Temple and Lehmann bounds for a sum of two powers in the s wave

In the continuum in three dimensions, H = −∇² + V(r) (ħ = 1, mass ½), with V(r) = r^(2/3) − 4/r^(2/3). Bound the lowest level E with ℓ = 0, using N-term polynomials in r times r e^(−1.5r) or in r² times r e^(−0.6r²) as reduced radial functions. Errors are relative to the kinetic energy.

Bounds are rounded outwards (lower ones down, upper ones up), and Temple's parameter ρ is rounded down. Errors and the gap come from the printed numbers.

Temple's bound, E ≥ ⟨H⟩ − σ²/(ρ − ⟨H⟩) with σ² = ⟨H²⟩ − ⟨H⟩², follows from (H − E)(H − ρ) ≥ 0. It needs a ρ above ⟨H⟩ and no higher than the rest of this sector's spectrum. Interval arithmetic shows V ≥ 1.416 − 4.76/r. That Coulomb potential, a constant plus −b/r with b = 4.76, adds −b²/(2n + 2)² to that constant for n nodes. It therefore has its second level at 1.416 − (4.76/4)² ≈ −0.0001, so take ρ = −0.0001. For reference, node counting gives −1.8057335 < E < −1.8057334, with a kinetic energy near 1.89. The tables give the N-term Ritz upper bound, that state's variance and Temple bound, and Lehmann's lower bound. Brackets give errors from the middle of the node count's interval.

For u = r e^(−1.5r), Hu/u = 3/r − 4/r^(2/3) − 2.25 + r^(2/3). ⟨1/r⟩ = 3/2 = 1.5, ⟨1/r^(2/3)⟩ ≈ 1.238315 and ⟨r^(2/3)⟩ ≈ 0.9644326, so ⟨H⟩ ≈ −1.73883. The square is 9/r² − 24/r^(5/3) + 16/r^(4/3) − 13.5/r + 18/r^(2/3) + 6/r^(1/3) − 2.9375 − 4.5r^(2/3) + r^(4/3), so ⟨H²⟩ ≈ 40.5000 − 66.8690 + 31.2476 − 20.2500 + 22.2897 + 6.5099 − 2.9375 − 4.3399 + 1.0701 ≈ 7.2209 and σ² ≈ 4.1974. Temple subtracts 4.1974/1.7387 ≈ 2.414.
With u normalized and ru added, the matrices of 1, H and H² are S ≈ [[1, 1], [1, 1.33333]], H ≈ [[−1.73883, −1.92378], [−1.92378, −1.44698]] and G ≈ [[7.2209, −1.27966], [−1.27966, 9.14361]]. From the unrounded entries, Ritz's equation is λ² − 0.246452λ − 3.55468 ≈ 0. Lehmann's bound, the best Temple bound in the span, is the root below ρ of det(G − ρH − λ(H − ρS)), here λ² − 26.3902λ − 54.3381 ≈ 0.
N | Ritz | its σ² | its Temple bound | Lehmann
1 | −1.738 (3.6%) | 4.20 | −4.16 (125%) | −4.16 (125%)
2 | −1.766 (2.1%) | 1.96 | −2.88 (57%) | −1.92 (6.0%)
3 | −1.8025 (0.17%) | 0.319 | −1.98 (9.2%) | −1.850 (2.3%)
4 | −1.80560 (0.0071%) | 0.0907 | −1.856 (2.7%) | −1.828 (1.2%)
6 | −1.805690 (0.0023%) | 0.0595 | −1.839 (1.8%) | −1.820 (0.75%)
8 | −1.805712 (0.0011%) | 0.0407 | −1.829 (1.2%) | −1.8145 (0.46%)
At N = 8 (0.1 s), the Ritz state's innermost 1% of probability carries 99% of σ², and its outermost 1% carries under 1%. The node count's ρ = 0.67 would take Lehmann's bound to −1.8107 (0.26%).

For u = r e^(−0.6r²), Hu/u = −4/r^(2/3) + 3.6 + r^(2/3) − 1.44r². ⟨1/r^(2/3)⟩ ≈ 1.11241, ⟨r^(2/3)⟩ ≈ 0.998831 and ⟨r²⟩ = 5/4 = 1.25, so ⟨H⟩ ≈ −1.65081. The square is 16/r^(4/3) − 28.8/r^(2/3) + 4.96 + 7.2r^(2/3) + 12.52r^(4/3) − 10.368r² − 2.88r^(8/3) + 2.0736r⁴, so ⟨H²⟩ ≈ 23.0131 − 32.0374 + 4.9600 + 7.1916 + 13.5405 − 12.9600 − 4.3949 + 5.4000 ≈ 4.713 and σ² ≈ 1.988. Temple subtracts 1.988/1.651 ≈ 1.204.
Adding r²u gives S ≈ [[1, 1.25], [1.25, 2.60417]], H ≈ [[−1.65081, −2.05005], [−2.05005, −0.770376]] and G ≈ [[4.71287, 4.90697], [4.90697, 11.9214]]. From the unrounded entries, Ritz's equation is λ² − 0.0535281λ − 2.81373 ≈ 0. Lehmann's is λ² − 1.08871λ − 10.9538 ≈ 0.
N | Ritz | its σ² | its Temple bound | Lehmann
1 | −1.65 (8.2%) | 1.99 | −2.86 (56%) | −2.86 (56%)
2 | −1.65 (8.2%) | 1.995 | −2.86 (56%) | −2.81 (53%)
3 | −1.755 (2.7%) | 1.43 | −2.57 (40%) | −2.40 (31%)
4 | −1.762 (2.3%) | 1.38 | −2.55 (39%) | −2.40 (31%)
6 | −1.784 (1.1%) | 1.10 | −2.41 (32%) | −2.27 (25%)
8 | −1.792 (0.73%) | 0.926 | −2.31 (27%) | −2.20 (21%)
At N = 8 (0.2 s), the Ritz state's innermost 1% of probability carries 71% of σ², and its outermost 1% carries 2%.

With ρ = −0.0001, the tables give at best −1.8145 ≤ E ≤ −1.805712, a gap of 0.46%.